Casimir bounds for spins 1/2 on a centred wheel with 12 spokes

All 13 sites have spin s = 1/2. H = Σ J Sᵢ·Sⱼ over 24 bonds:
J = 1 on the path 1–2–…–13, 1–12, 1–13, 2–13, 3–13, 4–13, 5–13, 6–13, 7–13, 8–13, 9–13, 10–13, 11–13
Bound E₀, the lowest of its 8192 energies, by splitting H into solvable pieces.

Bounds are rounded outwards (lower ones down, upper ones up). Gaps, the slack and its shares come from the printed numbers.

If H is a sum of pieces, E₀ is at least the sum of their lowest eigenvalues. S(A) sums the spins on the sites A, so S(A)² = Σ s(s+1) + 2Σ Sᵢ·Sⱼ. Two such spins of sizes a and b, coupled to c (written a ⊗ b → c), have S(A)·S(B) = [c(c+1) − a(a+1) − b(b+1)]/2. Images are under the 24 symmetries generated by (2 12)(3 11)(4 10)(5 9)(6 8) and (1 2 3 4 5 6 7 8 9 10 11 12).

Minimizing each bond, E₀ ≥ −24×(1/2)×(1/2 + 1) = −18. That would need S₁₃·S(1…12) = −12×0.75 = −9, below its minimum −3.5.

A star is a site with some of its neighbours. A linear program shares the couplings among stars:
  0.5 S₁₃·S(1…12) ≥ −0.5×(1/2)×(6 + 1) = −1.75
  0.5 S₁·S(2,12,13) ≥ −0.5×(1/2)×(3/2 + 1) = −0.625 [12 images]
Pairs in several pieces get their full J: 2×0.5 = 1 on 1–2, 1–13 (and pairs equivalent by symmetry). So E₀ ≥ −1.75 − 12×0.625 = −9.25. No weights do better: ⟨Sᵢ·Sⱼ⟩ = −23/48 on 1–2, 1–12, 2–3, 3–4, 4–5, 5–6, 6–7, 7–8, 8–9, 9–10, 10–11, 11–12; −7/24 on 1–13, 2–13, 3–13, 4–13, 5–13, 6–13, 7–13, 8–13, 9–13, 10–13, 11–13, 12–13 obeys all such inequalities at this energy. But it makes S(1,2,13)² = 2.25 + 2×(−23/48 − 2×7/24) = 0.125, below its minimum 0.75.

Adding triangles:
  0.25 S₁·S(2,12) ≥ −0.25×(1/2)×(1 + 1) = −0.25 [12 images]
  0.25 S(1,2,13)² ≥ 0.25×(1/2)×(3/2) = 0.1875 [12 images]
Pairs in several pieces get their full J: 0.5 + 2×0.25 = 1 on 1–2; 2×0.5 = 1 on 1–13 (and pairs equivalent by symmetry). Subtract the squares' s(s+1) terms, 9×0.75 = 6.75. So E₀ ≥ −12×0.25 + 12×0.1875 − 6.75 = −7.5. Bicliques such as S(1,3)·S(2,13) gain nothing.

S(A)², S(B)² and S(A)·S(B) commute, so mixed pieces are solvable too, bonded or not:
  (51/250) S₁₃·S(1…12) + (7/500) S(1…12)² is least at 1/2 ⊗ 3 → 5/2: (51/250)×(−2) + (7/500)×12 = −6/25
  −(1/100) S₁·S(3,4,5,6,13) + (1/500) S(3,4,5,6,13)² is least at 1/2 ⊗ 1/2 → 1: −(1/100)×(1/4) + (1/500)×(3/4) = −1/1000 [24 images]
  −(3/500) S₁·S(3,6,7,11,13) + (1/1000) S(3,6,7,11,13)² is least at 1/2 ⊗ 3/2 → 2: −(3/500)×(3/4) + (1/1000)×(15/4) = −3/4000 [24 images]
  −(1/100) S(1,7)·S(3,4,5,13) − (1/1000) S(1,7)² + (1/200) S(3,4,5,13)² is least at 1 ⊗ 1 → 2: −(1/100)×1 − (1/1000)×2 + (1/200)×2 = −1/500 [12 images]
  (231/500) S₁·S(2,12,13) + (77/1000) S(2,12,13)² is least at 1/2 ⊗ 3/2 → 1: (231/500)×(−5/4) + (77/1000)×(15/4) = −231/800 [12 images]
  −(18/125) S₁·S₃ ≥ −(18/125)×(1/2)×(1/2) = −9/250 [12 images]
Pairs in several pieces get their full J: 2×231/500 + 7/250 + 2×1/100 + 6×1/250 + 2×1/500 = 1 on 1–2; 77/500 + 7/250 + 1/100 + 4×1/250 − 4×3/500 − 4×1/100 − 18/125 = 0 on 1–3; 7/250 + 2×1/250 + 2×1/500 − 4×1/100 = 0 on 1–4; 7/250 + 6×1/500 − 4×1/100 = 0 on 1–5; 7/250 + 2×1/500 − 2×3/500 − 2×1/100 = 0 on 1–6; 7/250 − 2×1/500 − 4×3/500 = 0 on 1–7; 231/500 + 51/250 + 2×77/500 + 3×1/100 + 8×1/250 + 8×1/500 − 2×3/500 − 4×1/100 = 1 on 1–13 (and pairs equivalent by symmetry). Subtract the squares' s(s+1) terms, (879/250)×(3/4) = 2637/1000. So E₀ ≥ −6/25 − 24×1/1000 − 24×3/4000 − 12×1/500 − 12×231/800 − 12×9/250 − 2637/1000 = −171/25.

Any state's mean energy bounds E₀ from above. A collinear state with 2, 4, 6, 8, 10, 12 down frustrates 1–13, 3–13, 5–13, 7–13, 9–13, 11–13 and gives −18×0.25 + 6×0.25 = −3. In a coupled state Sᵢ acts as gᵢS(A) (projection theorem), with g = 1 at first. Joining A to B adds the energy K times the product S(A)·S(B), where K = Σ J gᵢgⱼ over the bonds between them:
  Align S(1,3) to 1: g = 1/2.
  Align S(4,6) to 1: g = 1/2.
  Align S(9,11) to 1: g = 1/2.
  S(4,6) with S₅, 1 ⊗ 1/2 → 1/2: product (0.75 − 2 − 0.75)/2 = −1, K = 2×1×(1/2) = 1, energy −1; g scales by (2 − 1)/0.75 = 4/3 and −1/3.
  S(1,3) with S₂, 1 ⊗ 1/2 → 1/2: product (0.75 − 2 − 0.75)/2 = −1, K = 2×1×(1/2) = 1, energy −1; g scales by (2 − 1)/0.75 = 4/3 and −1/3.
  S(4,5,6) with S₈, 1/2 ⊗ 1/2 → 1: product (2 − 0.75 − 0.75)/2 = 0.25, K = 0, energy 0; g scales by 1/2 and 1/2.
  S(9,11) with S₁₀, 1 ⊗ 1/2 → 1/2: product (0.75 − 2 − 0.75)/2 = −1, K = 2×1×(1/2) = 1, energy −1; g scales by (2 − 1)/0.75 = 4/3 and −1/3.
  S(1,2,3) with S(9,10,11), 1/2 ⊗ 1/2 → 1: product (2 − 0.75 − 0.75)/2 = 0.25, K = 0, energy 0; g scales by 1/2 and 1/2.
  S(4,5,6,8) with S₇, 1 ⊗ 1/2 → 1/2: product (0.75 − 2 − 0.75)/2 = −1, K = 1×(1/3) + 1×(1/2) = 5/6, energy −5/6; g scales by (2 − 1)/0.75 = 4/3 and −1/3.
  S(1,2,3,9,10,11) with S₁₂, 1 ⊗ 1/2 → 1/2: product (0.75 − 2 − 0.75)/2 = −1, K = 2×1×(1/3) = 2/3, energy −2/3; g scales by (2 − 1)/0.75 = 4/3 and −1/3.
  S(1,2,3,9,10,11,12) with S(4…8), 1/2 ⊗ 1/2 → 1: product (2 − 0.75 − 0.75)/2 = 0.25, K = 1×(4/9)×(4/9) + 1×(4/9)×(2/3) = 40/81, energy 10/81; g scales by 1/2 and 1/2.
  S(1…12) with S₁₃, 1 ⊗ 1/2 → 1/2: product (0.75 − 2 − 0.75)/2 = −1, K = 6×1×(2/9) + 3×1×(−1/9) + 2×1×(−1/6) + 1×(1/3) = 1, energy −1.
So E₀ ≤ −4×1 − 5/6 − 2/3 + 10/81 = −871/162, with S = 1/2.

method | certified E₀ | relative gap to −6.0315
24 bonds | ≥ −18.0000 | 198%
+ 4131 stars | ≥ −9.2500 | 53%
+ 12 triangles | ≥ −7.5000 | 24%
+ 12 bicliques | ≥ −7.5000 | 24%
85 pieces as above | ≥ −6.8400 | 13%
best mixed pieces found on pairs, ≤ 6 connected sites, stars or bicliques (<0.1 s) | ≥ −6.8361 | 13%
SDP, ⟨O†O⟩ ≥ 0 for O linear in the spins (7 moments, <0.1 s) | ≥ −10.1251 | 68%
SDP, O quadratic (121 moments, 0.2 s) | ≥ −6.1092 | 1.3%
collinear | ≤ −3.0000 | 50%
coupled | ≤ −5.3765 | 11%
diagonalization (blocks ≤ 572, 0.2 s) | −6.0316 to −6.0315 | 0

Uncertified ⟨Sᵢ·Sⱼ⟩, averaged over images, in the ground state (coupled state in brackets): −0.419 (−0.365) on 1–2, −0.083 (−0.083) on 1–13. The last split's slack, −6.0315 + 6.84 = 0.8085, divides among its pieces by how far their means in that state (from unrounded correlations) exceed their minima:
piece | mean | minimum | share with images
0.462 S₁·S(2,12,13) + 0.077 S(2,12,13)² | −0.2515 | −231/800 | 55%
−0.144 S₁·S₃ | −0.025 | −0.036 | 16%
−0.01 S₁·S(3,4,5,6,13) + 0.002 S(3,4,5,6,13)² | 0.0020 | −0.001 | 9%
0.204 S₁₃·S(1…12) + 0.014 S(1…12)² | −0.176 | −0.24 | 8%
−0.01 S(1,7)·S(3,4,5,13) − 0.001 S(1,7)² + 0.005 S(3,4,5,13)² | 0.0029 | −0.002 | 7%
−0.006 S₁·S(3,6,7,11,13) + 0.001 S(3,6,7,11,13)² | 0.0008 | −3/4000 | 5%

Diagonalization finds S = 1/2 for the ground state. It puts other total spins, led by 3/2, above −5.5706, so at least 0.4609 higher.